A donor in a flat parabolic wire

The confinement has ω_x = 0.5. In effective atomic units and without spin, H = ½p² + 0.125x² − 1/r. Enclose E, the second level with odd parity under x → −x and odd parity under y → −y, in the 2D continuum.

Bounds, including intermediate ones, are rounded outwards (lower ones down, upper ones up). Gaps and percentages come from the printed numbers.

Expanded, H = H₀ − 1/r with H₀ = ½p² + 0.125x². Its normal modes have Ω = 0.5 along x, with one quantum of 0.5 for the odd parity, and motion along y is free. So its spectrum in the sector starts at E₀ = 0.75.

Dropping the harmonic terms leaves the Coulomb level n = 7/2, so E ≥ −2/49. Giving 0.15p² to the attraction puts its level n = 7/2 at −(2/49)/0.3. Then H₀ − 0.15p² starts at 0.75·√0.7 ≥ 0.62749. Together, E ≥ 0.49143.

To prove E ≥ ε, show that H − ε has at most one negative eigenvalue. For a share t of the kinetic energy, write H − ε = [t(p² + λ²)/2 − 1/r] + W. The bracket is diagonal in the Sturmians, which are Coulomb functions with the common exponent λ and ⟨1/r⟩ = 1. Its entries are tλn − 1, with n = radial nodes + |m| + ½, so only the first few are negative. If W ≥ 0, then W ≥ WP(PWP)⁻¹PW for any projector P (Aronszajn), and with P on a few Sturmians that leaves a finite matrix. For one function φ, with w = ⟨s, Wφ⟩ on each Sturmian s, the determinant changes sign, so that one negative eigenvalue is lifted, if ⟨φ, Wφ⟩ + Σw²/(tλn − 1) < 0. Sturmians left out of a table have w = 0.

Take t = 0.19, λ = 1.3 and ε = 0.51. Then H₀ − 0.095p² starts at 0.75·√0.81 ≥ 0.67500. That is at least ε + tλ²/2 = 0.67055, so W ≥ 0. For the single Sturmian φ with n, abs(m) = 7/2, 2,
  Wφ = [3.6855/r − 1.355 + 0.125x²]φ.
The table has each operator's element between s and φ at λ = 1. By scaling, w is their sum with the weights −1.355/1.3 ≈ −1.0423 and 0.125/1.3³ ≈ 0.056896, plus 3.6855 for s = φ.
s (n, abs(m)) | overlap | x² | w | tλn − 1 | w²/(tλn − 1)
5/2, 2 | −√5/2 | −63√5/8 | 0.1634 | −0.3825 | −0.06980
7/2, 2 | 7/2 | 357/8 | 2.576 | −0.1355 | −48.97
9/2, 2 | −√3 | −231√3/8 | −1.040 | 0.1115 | 9.700
9/2, 4 | 0 | −45√21/8 | −1.467 | 0.1115 | 19.30
11/2, 2 | 0 | 81√7/8 | 1.524 | 0.3585 | 6.479
11/2, 4 | 0 | 45√21/8 | 1.467 | 0.3585 | 6.003
13/2, 2 | 0 | −3√14/2 | −0.3193 | 0.6055 | 0.1684
13/2, 4 | 0 | −3√105/4 | −0.4373 | 0.6055 | 0.3158
The last column and ⟨φ, Wφ⟩ = 2.576 add up to −4.5 < 0. That lifts one of the two negative eigenvalues, so E ≥ 0.51.

Now P takes all Sturmians with n ≤ N. The upper bound is Rayleigh–Ritz's in the same shells, with its own λ, and both are checked in interval arithmetic.
N | functions | λ | t | lower | upper | gap/binding | seconds, given λ
7/2 | 2 | 1.2 | 0.19 | 0.53 | 1.64 | 13 | 0.009
9/2 | 4 | 0.95 | 0.22 | 0.56 | 1.15 | 7.0 | 0.01
13/2 | 9 | 1.2 | 0.14 | 0.594 | 0.88 | 3.4 | 0.01
17/2 | 16 | 1.2 | 0.11 | 0.628 | 0.79 | 1.9 | 0.01
23/2 | 30 | 1.2 | 0.096 | 0.642 | 0.730 | 1.1 | 0.01
31/2 | 56 | 1.5 | 0.066 | 0.650 | 0.690 | 0.48 | 0.02
43/2 | 110 | 1.5 | 0.061 | 0.6573 | 0.6717 | 0.17 | 0.02
59/2 | 210 | 2 | 0.036 | 0.6636 | 0.66697 | 0.040 | 0.06
83/2 | 420 | 2 | 0.035 | 0.66594 | 0.666225 | 0.0034 | 0.2
105/2 | 676 | 2.5 | 0.0239 | 0.666172 | 0.666192 | 2.4e-4 | 2
The binding energy obeys 0.083808 ≤ E₀ − E ≤ 0.083828, and relative gaps use its lower end. The earlier lower bounds fall short of the best upper one by 844% (free atom), 209% (shared kinetic energy) and 186% (one-function projection).

Keeping only the lowest angular momenta, at N = 59/2 and the same λ, with t searched afresh:
max abs(m) | its weight in ψ at N = 105/2 (uncertified) | lower | upper
2 | 0.1583 | 0.51 | 1.40
4 | 0.1885 | 0.578 | 1.02
6 | 0.2170 | 0.614 | 0.86
8 | 0.1721 | 0.635 | 0.78
10 | 0.1134 | 0.642 | 0.728

The best Ritz function's moments (uncertified) are ⟨1/r⟩ ≈ 0.146, ⟨x²⟩ ≈ 2.96 and ⟨y²⟩ ≈ 88.5.

Other levels, bounded the same way:
sector | level | lower | upper | level − E ≥ | ≤
even in x, even in y | 1 | −1.977370 | −1.977369 | −2.643562 | −2.643541
odd in x, even in y | 1 | 0.183723 | 0.183734 | −0.482469 | −0.482438
even in x, odd in y | 1 | −0.071598 | −0.071597 | −0.737790 | −0.737769
odd in x, odd in y | 1 | 0.522491 | 0.522492 | −0.143701 | −0.143680

Varying a factor on the confining frequencies:
factor | E₀ | binding at least | at most
0.3 | 0.225 | 0.070424 | 0.070425
0.7 | 0.525 | 0.079837 | 0.079880
1 | 0.75 | 0.083808 | 0.083828
1.4 | 1.05 | 0.0873 | 0.0886